Ground-state bootstrap of a Fermi–Pasta–Ulam–Tsingou chain with fixed ends

On the whole of ℝ², with ħ = 1, H = 0.5p_x² + p_y² + V and
  V = 0.5[x² + (y − x)² + y²] + 0.5[x³ + (y − x)³ − y³] + 0.5[x⁴ + (y − x)⁴ + y⁴].
Bound the ground energy E₀ on both sides.

Bounds, including derived ones, are rounded outwards (lower ones down, upper ones up). Widths, growth factors and percentages come from the printed numbers, and keep two significant digits.

Expanded, V = x⁴ − 2x³y + 3x²y² − 2xy³ + y⁴ + 1.5x²y − 1.5xy² + x² − xy + y². The partial derivatives of V are
  V_x = 4x³ − 6x²y + 6xy² − 2y³ + 3xy − 1.5y² + 2x − y
  V_y = −2x³ + 6x²y − 6xy² + 4y³ + 1.5x² − 3xy − x + 2y
Stationarity, ⟨[H, O]⟩ = 0, gives
  O = xp_x: ⟨p_x²⟩ = 4⟨x⁴⟩ − 6⟨x³y⟩ + 6⟨x²y²⟩ − 2⟨xy³⟩ + 3⟨x²y⟩ − 1.5⟨xy²⟩ + 2⟨x²⟩ − ⟨xy⟩
  O = yp_y: ⟨p_y²⟩ = −⟨x³y⟩ + 3⟨x²y²⟩ − 3⟨xy³⟩ + 2⟨y⁴⟩ + 0.75⟨x²y⟩ − 1.5⟨xy²⟩ − 0.5⟨xy⟩ + ⟨y²⟩
  O = p_x: 4⟨x³⟩ − 6⟨x²y⟩ + 6⟨xy²⟩ − 2⟨y³⟩ + 3⟨xy⟩ − 1.5⟨y²⟩ + 2⟨x⟩ − ⟨y⟩ = 0
  O = p_y: −2⟨x³⟩ + 6⟨x²y⟩ − 6⟨xy²⟩ + 4⟨y³⟩ + 1.5⟨x²⟩ − 3⟨xy⟩ − ⟨x⟩ + 2⟨y⟩ = 0
So E₀ = ⟨ε⟩, with ε = 3x⁴ − 6x³y + 9x²y² − 6xy³ + 3y⁴ + 3.75x²y − 3.75xy² + 2x² − 2xy + 2y².

Every state has ⟨O†O⟩ ≥ 0, and the ground state also has ⟨O†[H, O]⟩ ≥ 0, as O cannot lower its energy. For O = ∂_x + W, with a polynomial W, these are ⟨P⟩ ≥ 0 and ⟨N⟩ ≥ 0, where
  P = xV_x + W² − W_x, N = ½V_xx − 2WV_x + 0.5W_x² + W_y², and likewise in the other variables, with their own ⟨p²⟩ from above as the first term of P.

From below:
  O = ∂_x − 0.1 + 2x − 0.43y + 0.18x² + 0.29xy − 0.18y²: P₁ = 4.0324x⁴ − 5.8956x³y + 6.0193x²y² − 2.1044xy³ + 0.0324y⁴ + 0.72x³ + 4.0052x²y − 2.4694xy² + 0.1548y³ + 5.964x² − 2.778xy + 0.2209y² − 0.76x − 0.204y − 1.99
  O = ∂_y + 0.01 − 0.44x + 1.4y + 0.18x² − 0.28xy − 0.06y²: P₂ = 0.0324x⁴ − 1.1008x³y + 3.0568x²y² − 2.9664xy³ + 2.0036y⁴ − 0.1584x³ + 1.5004x²y − 2.2312xy² − 0.168y³ + 0.1972x² − 1.7376xy + 2.9588y² + 0.2712x + 0.148y − 1.3999
  ε − 0.5P₁ − P₂ = 0.9514x⁴ − 1.9514x³y + 2.93355x²y² − 1.9814xy³ + 0.9802y⁴ − 0.2016x³ + 0.247x²y − 0.2841xy² + 0.0906y³ − 1.1792x² + 1.1266xy − 1.06925y² + 0.1088x − 0.046y + 2.3949
This equals 1.97 + vᵀGv, where the positive pivots of G's Gaussian elimination show that it is a sum of squares:
  v = (y², xy, x², y, x, 1), G = [0.9802, −0.9907, 0.87, 0.0453, −0.069, −0.57; −0.9907, 1.19355, −0.9757, −0.07305, 0.08, 0.6; 0.87, −0.9757, 0.9514, 0.0435, −0.1008, −0.61; 0.0453, −0.07305, 0.0435, 0.07075, −0.0367, −0.023; −0.069, 0.08, −0.1008, −0.0367, 0.0408, 0.0544; −0.57, 0.6, −0.61, −0.023, 0.0544, 0.4249], pivots ≈ 0.98, 0.19, 0.13, 0.064, 0.0074, 0.0078
Hence E₀ ≥ 1.97.

From above:
  O = ∂_x + 3x − 0.2y: N₃ = −24x⁴ + 37.6x³y − 38.4x²y² + 14.4xy³ − 0.8y⁴ − 18x²y + 10.2xy² − 0.6y³ − 6x² + 0.8xy + 2.6y² + 1.5y + 5.54
  O = ∂_y − 0.2x + 2.2y: N₄ = −0.8x⁴ + 11.2x³y − 28.8x²y² + 28xy³ − 17.6y⁴ + 0.6x³ − 7.8x²y + 13.2xy² + 2.6x² − 0.8xy − 2.8y² − 1.5x + 5.86
  −ε − 0.17N₃ − 0.24N₄ − 0.05V_x + 0.03V_y = 1.272x⁴ − 3.08x³y + 4.44x²y² − 3.168xy³ + 1.36y⁴ − 0.404x³ + 1.662x²y − 1.632xy² + 0.322y³ − 1.559x² + 1.816xy − 1.695y² + 0.23x − 0.145y − 2.3482
This equals −3.2 + vᵀGv:
  v = (y², xy, x², y, x, 1), G = [1.36, −1.584, 1.03, 0.161, −0.325, −0.958; −1.584, 2.38, −1.54, −0.491, 0.557, 1.09; 1.03, −1.54, 1.272, 0.274, −0.202, −0.904; 0.161, −0.491, 0.274, 0.221, −0.182, −0.0725; −0.325, 0.557, −0.202, −0.182, 0.249, 0.115; −0.958, 1.09, −0.904, −0.0725, 0.115, 0.8518], pivots ≈ 1.4, 0.54, 0.28, 0.024, 0.0066, 0.035
Hence E₀ ≤ 3.2.

Give weight 1 to x and y and weight 2 to each momentum. Both conditions, for all O up to a total weight, and stationarity, for products of two such O, form a semidefinite program in the moments. Its least and greatest ⟨H⟩ bound E₀, and its duals are checked exactly. The width between the bounds is relative to the zero-point energy, E₀ − min V ≈ 2.35.

constraints | free moments | lower | upper | width | seconds
⟨V⟩ with position moments only | 14 | −0.0001 | none | — | 0.01
weight 2, without ⟨O†[H, O]⟩ ≥ 0 | 11 | 2.07 | none | — | 0.01
weight 2 (8 operators) | 15 | 2.07 | 2.94 | 0.37 | 0.02
weight 3 (16 operators) | 33 | 2.3477 | 2.377 | 0.012 | 0.08
weight 4 (30 operators) | 50 | 2.3500104 | 2.350115 | 4.5×10⁻⁵ | 0.5
weight 5 (50 operators) | 83 | 2.35001747 | 2.35001766 | 8.1×10⁻⁸ | 2

Trial states give E₀ ≤ 2.50 (Hartree product) and E₀ ≤ 2.35001749 (44 oscillator states a variable). The bootstrap's upper bound passes the first at weight 3.

With constraints left out at weight 4, each bound's distance from the opposite end of the best interval, [2.35001747, 2.35001749], grows by the factor in brackets:

restriction | lower | upper
momenta appear in no product | 2.3403 (×1400) | 2.86 (×5200)
no product of two momenta | 2.349930 (×12) | 2.35030 (×2.9)
⟨O†O⟩ only without momenta | 2.14 (×30000) | 2.396 (×470)
⟨O†O⟩ only to weight 3 | 2.34914 (×120) | 2.3566 (×67)
no O of weight 4 acts on x | 2.34936 (×93) | 2.362 (×120)

The same constraints bound other means. The further columns are uncertified.

mean of | certified at weight 4 | a loose optimum at weight 2, without ⟨O†[H, O]⟩ ≥ 0 | Hartree product state
x | [0.04216, 0.04225] | 0.054 | 0.065
y | [0.004348, 0.004433] | 0.0065 | −0.012
x² | [0.24824, 0.24833] | 0.28 | 0.21
y² | [0.32839, 0.32850] | 0.39 | 0.28
xy | [0.08301, 0.08310] | 0.083 | −0.00075
x⁴ | [0.17539, 0.17552] | 0.15 | 0.12
p_x² | [1.12421, 1.12435] | 0.99 | 1.23

The covariance of x and y is in [0.08282, 0.08292], so they are correlated. The variance of y is at least 0.328, so the dipole sum rule makes its polarizability at least 2 × 0.328² ≥ 0.215. A Gaussian with variances 0.2 and 0.28, centred at (0.06, −0.01), gives E₀ ≤ 2.507, above the best upper bound by 6.7% of the zero-point energy.